Bounds on the torsion barrier of HBOH

HBOH is a chain H–B–O–H′ with dihedral angle τ (0° is cis), with z pointing from B to O and H in the yz plane on the +y side. The geometries, and the symmetries whose lowest states are wanted, are (each labelled in its own group):
τ | B–H | B–O | O–H′ | ∠HBO | ∠H′OB | state | configuration
0° | 1.22 Å | 1.33 Å | 0.97 Å | 126° | 116° | ²A′ in Cs | 5a′² 1a″² 6a′² 7a′¹
90° | 1.22 Å | 1.34 Å | 0.96 Å | 124° | 127° | ²A in C₁ | 5a² 6a² 7a² 8a¹
180° | 1.21 Å | 1.33 Å | 0.97 Å | 121° | 115° | ²A′ in Cs | 5a′² 6a′² 1a″² 7a′¹

At each geometry Ĥ is the Coulomb Hamiltonian of 7 electrons (8 more are frozen) in 8 orbitals: the highest occupied orbitals of restricted Hartree–Fock in cc-pVTZ, and the virtual combinations that complete the STO-3G space by largest overlap. Its rounded integrals define a finite-basis problem, not the continuum one. Bound the energy differences, in mEh, from k Lanczos steps on each Hartree–Fock (HF) determinant. Bounds are rounded outwards. Widths are taken from the printed bounds; other table entries, intermediate steps and diagnostics use unrounded values.

As exceptions, Ritz differences, bounds on differences and percentages based on them come from bounds that are already rounded. The percentage after “at least” is rounded down.

Count each spectrum from its own HF energy (−100.728 Eh at 180°), so that the first Lanczos element is a₁ = 0. Later diagonal elements are a_k, and off-diagonal ones b_k. β is the second level rounded down, proved by an untimed Cholesky factorization of the whole matrix with its lowest state lifted. Percentages are the largest uncertified weights of excitations.
τ | HF energy | states | second level | β | largest part of b₁² | b₁ | a₂ | b₂
0° | 2.04069 | 1204 | 89% 6a′ → 7a′ | 297 | 13% 6a′² → 9a′² | 213.02 | 1670.68 | 564.54
90° | 18.45909 | 2352 | 91% 8a → 9a | 92 | 9.2% 5a² → 11a² | 198.26 | 1665.16 | 546.83
180° | 0 | 1204 | 90% 6a′ → 7a′ | 316 | 26% 6a′² → 9a′² | 211.65 | 1674.74 | 578.24

The lowest Ritz value U is an upper bound, and Temple's U − σ²/(β − U) a lower one. Lehmann's, the best from the same moments, is the lowest level after adding the diagonal element that makes β an eigenvalue. Take k = 2. At 180°, U = 1674.74/2 − √(1674.74²/4 + 211.65²) ≈ −26.33, with the residual σ = 578.24×26.33/√(211.65² + 26.33²) = 71.38, so Temple gives −26.33 − 71.38²/342.33 ≈ −41.3. Lehmann's extra element is 316 + 578.24²/(1674.74 − 316 + 211.65²/316) = 538.8, which gives −39.5. At 90°, U = 1665.16/2 − √(1665.16²/4 + 198.26²) ≈ −23.28, with the residual σ = 546.83×23.28/√(198.26² + 23.28²) = 63.77, so Temple gives −23.28 − 63.77²/115.28 ≈ −58.6. Lehmann's extra element is 92 + 546.83²/(1665.16 − 92 + 198.26²/92) = 241.5, which gives −55.2.

To enclose the difference between 90° and 180° (uncertified, 22.07), start from that of the HF energies, add a bound on the first one's correlation energy, and subtract the opposite bound on the second's. The correlation energies shown use Lehmann's bound:
k | ms | correlation, 180° | correlation, 90° | Ritz difference (no bound) | Temple | Lehmann | width/difference
1 | 6 | [−141.8, 0] | [−427.3, 0] | 18.5 | [−408.9, 160.3] | [−408.9, 160.3] | 26
2 | 10 | [−39.5, −26.3] | [−55.2, −23.2] | 21.6 | [−13.9, 36.6] | [−10.5, 34.8] | 2.1
3 | 13 | [−31.8, −28.4] | [−33.7, −25.0] | 21.86 | [9.6, 26.8] | [13.1, 25.3] | 0.55
4 | 16 | [−30.6, −29.1] | [−29.4, −25.6] | 21.96 | [14.8, 24.8] | [18.1, 23.5] | 0.24
6 | 22 | [−29.99, −29.75] | [−26.91, −26.12] | 22.09 | [20.45, 22.67] | [21.29, 22.33] | 0.047
8 | 27 | [−29.885, −29.851] | [−26.37, −26.22] | 22.09 | [21.820, 22.160] | [21.940, 22.125] | 0.0084
10 | 32 | [−29.869, −29.863] | [−26.276, −26.245] | 22.08 | [22.010, 22.089] | [22.046, 22.084] | 0.0017

Against the uncertified −29.87 and −26.25, the printed upper bounds at k = 4 are off by 0.77 and 0.65, which cancel to 0.12 in their difference. In the enclosure they add, along with Lehmann's 0.73 and 3.15, to 5.3 before its own rounding. The first row to prove that 90° lies above 180° is k = 3. Correlation within this space raises the difference by at least 19%.

τ | largest weights (uncertified) | correlation, k = 10 | above 180° | kJ/mol | CCSD(T), kJ/mol
0° | 98% ROHF | [−30.054, −30.048] | [1.849, 1.862] | [4.85, 4.89] | 7.5
90° | 98% ROHF | [−26.276, −26.245] | [22.046, 22.084] | [57.88, 57.99] | 53.2
180° | 98% ROHF | [−29.869, −29.863] | 0 | 0 | 0

No other symmetry of the same spin in this space falls below these bounds. So in this model any path from 180° through the 90° geometry climbs at least 57.88 kJ/mol; other paths are not bounded. The last column, uncertified, correlates the valence electrons in all of cc-pVTZ. It puts 90° 8.2% below the middle of its interval, an effect of the small space that the bounds do not cover.